A sum of squares for a Kitaev–Γ model on an open chain of three sites

Each site has a spin ½ with Pauli matrices X, Y, Z, and a string is a product of these. Enclose the lowest eigenvalue E₀ of
  (a) H = 2X₁X₂ + 2Z₂Z₃ + Y₁Z₂ + Z₁Y₂ + X₂Y₃ + Y₂X₃
  (b) H = −X₁X₂ − 3Z₂Z₃ + Y₁Z₂ + Z₁Y₂ − X₂Y₃ − Y₂X₃

Bounds are rounded outwards (lower ones down, upper ones up). Unless stated otherwise, percentages come from the rounded numbers as printed.

(a) Giving each term its own lowest eigenvalue, E₀ ≥ −8. The aim is to write the energy as a constant plus squares A†A, whose means cannot be negative. In A†A, two strings with real coefficients leave a cross term only if they commute, and a relative factor i reverses that. Take
  A₁ = 2X₁X₂ + 4X₂Y₃ + 3Y₂X₃ − 2iX₁Y₂Z₃ + 2iZ₁Z₂Y₃ + 4X₁Y₃
    A₁†A₁ = 53 + 4X₁Y₃ + 32Z₂Z₃ + 16X₂Y₃ + 16Z₁Y₂ + 32X₁X₂ + 16Y₂X₃ + 16Y₁Z₂
Let W = A₁†A₁, and compare it with the energy term by term:
operator | coefficient in W | in 16H
X₁X₂ | 32 | 32
Z₂Z₃ | 32 | 32
Y₁Z₂ | 16 | 16
Z₁Y₂ | 16 | 16
X₂Y₃ | 16 | 16
Y₂X₃ | 16 | 16
X₁Y₃ | 4 | 0
1 | 53 | 0
So 16H = W − 53 − 4X₁Y₃. As ⟨W⟩ ≥ 0 and no string's mean exceeds 1 in size, E₀ ≥ (−53 − 4)/16 = −57/16 = −3.5625.

For an upper bound, take the state (unnormalized, with Z = 1 on ↑):
  (1 + 3i)|↑↑↑⟩ + (4 − 5i)|↑↑↓⟩ + 6i|↑↓↑⟩ + (3 − i)|↑↓↓⟩ + (−1 − 2i)|↓↑↑⟩ − 7|↓↑↓⟩ + (−5 − 5i)|↓↓↑⟩ + (−2 + i)|↓↓↓⟩ on sites 1, 2 and 3, with ⟨X₁X₂⟩ = −66/103, ⟨Y₁Z₂⟩ = −65/103, ⟨Z₁Y₂⟩ = 29/103, ⟨X₂Y₃⟩ = −74/103, ⟨Y₂X₃⟩ = 44/103, ⟨Z₂Z₃⟩ = −73/103
This gives ⟨H⟩ = 2·(−66/103) + 2·(−73/103) − 65/103 + 29/103 − 74/103 + 44/103 = −344/103 ≤ −3.3398.

Hence −3.5625 ≤ E₀ ≤ −3.3398, a gap of 6.7% of the trial energy's depth below the spectrum's mean (at 0). Numerically (uncertified) E₀ ≈ −3.3589, so the lower bound has 91% of the slack.

(b) Term by term, E₀ ≥ −8. Take
  A₁ = 4Y₁Z₂ + 5X₂Y₃ + 2iY₁X₂X₃ − 8iY₁Y₂Y₃ + 4Y₁Z₃
    A₁†A₁ = 125 − 80Y₂X₃ − 80X₂Y₃ + 64Z₂Z₃ + 20Y₁Z₃ + 80Y₁Z₂
  A₂ = 10Y₁Z₂ − 3Z₁Y₂ − 3iX₁Y₂Z₃ − 10Y₁Z₃
    A₂†A₂ = 218 − 60X₁X₂ − 200Z₂Z₃ − 18Y₁Z₃ + 60Z₁Y₂
Let W = 3A₁†A₁ + 4A₂†A₂:
operator | in W | in 240H
X₁X₂ | 4·(−60) = −240 | −240
Z₂Z₃ | 3·64 + 4·(−200) = −608 | −720
Y₁Z₂ | 3·80 = 240 | 240
Z₁Y₂ | 4·60 = 240 | 240
X₂Y₃ | 3·(−80) = −240 | −240
Y₂X₃ | 3·(−80) = −240 | −240
Y₁Z₃ | 3·20 + 4·(−18) = −12 | 0
1 | 3·125 + 4·218 = 1247 | 0
So 240H = W − 1247 − 112Z₂Z₃ + 12Y₁Z₃. Thus E₀ ≥ (−1247 − 112 − 12)/240 = −5.7125.

For an upper bound, start from the uniform mixture with Z₂Z₃ = X₂Y₃ = 1. With c = cos θ and s = sin θ, U = exp(iθG/2) has U†PU = cP + i·sPG if P anticommutes with G. Apply U in turn for
  G = Y₁Y₂Y₃, c₁ = 15/17, s₁ = −8/17
  G = X₁Y₂Z₃, c₂ = 12/13, s₂ = −5/13
  G = Z₁Z₂Y₃, c₃ = 40/41, s₃ = 9/41
Only products of the fixed strings have nonzero means in the starting state, so ⟨X₁X₂⟩ = −s₂ = 5/13, ⟨Z₂Z₃⟩ = c₂c₃ = 480/533, ⟨Y₁Z₂⟩ = s₁c₃ + c₁s₂s₃ = −4835/9061, ⟨Z₁Y₂⟩ = −s₁s₂c₃ − c₁s₃ = −3355/9061, ⟨X₂Y₃⟩ = c₁c₃ − s₁s₂s₃ = 7440/9061, ⟨Y₂X₃⟩ = c₁c₂ = 180/221. This gives ⟨H⟩ = −5/13 − 3·(480/533) − 4835/9061 − 3355/9061 − 7440/9061 − 180/221 ≤ −5.6257.

Hence −5.7125 ≤ E₀ ≤ −5.6257, a gap of 1.5% of the trial energy's depth below the spectrum's mean (at 0). Numerically E₀ ≈ −5.6272, so the lower bound has 98% of the slack. Of the unrounded lower bound's slack in the ground state, in shares rounded to add up, the squares in turn hold 5%, 8%, and the leftover terms 87%.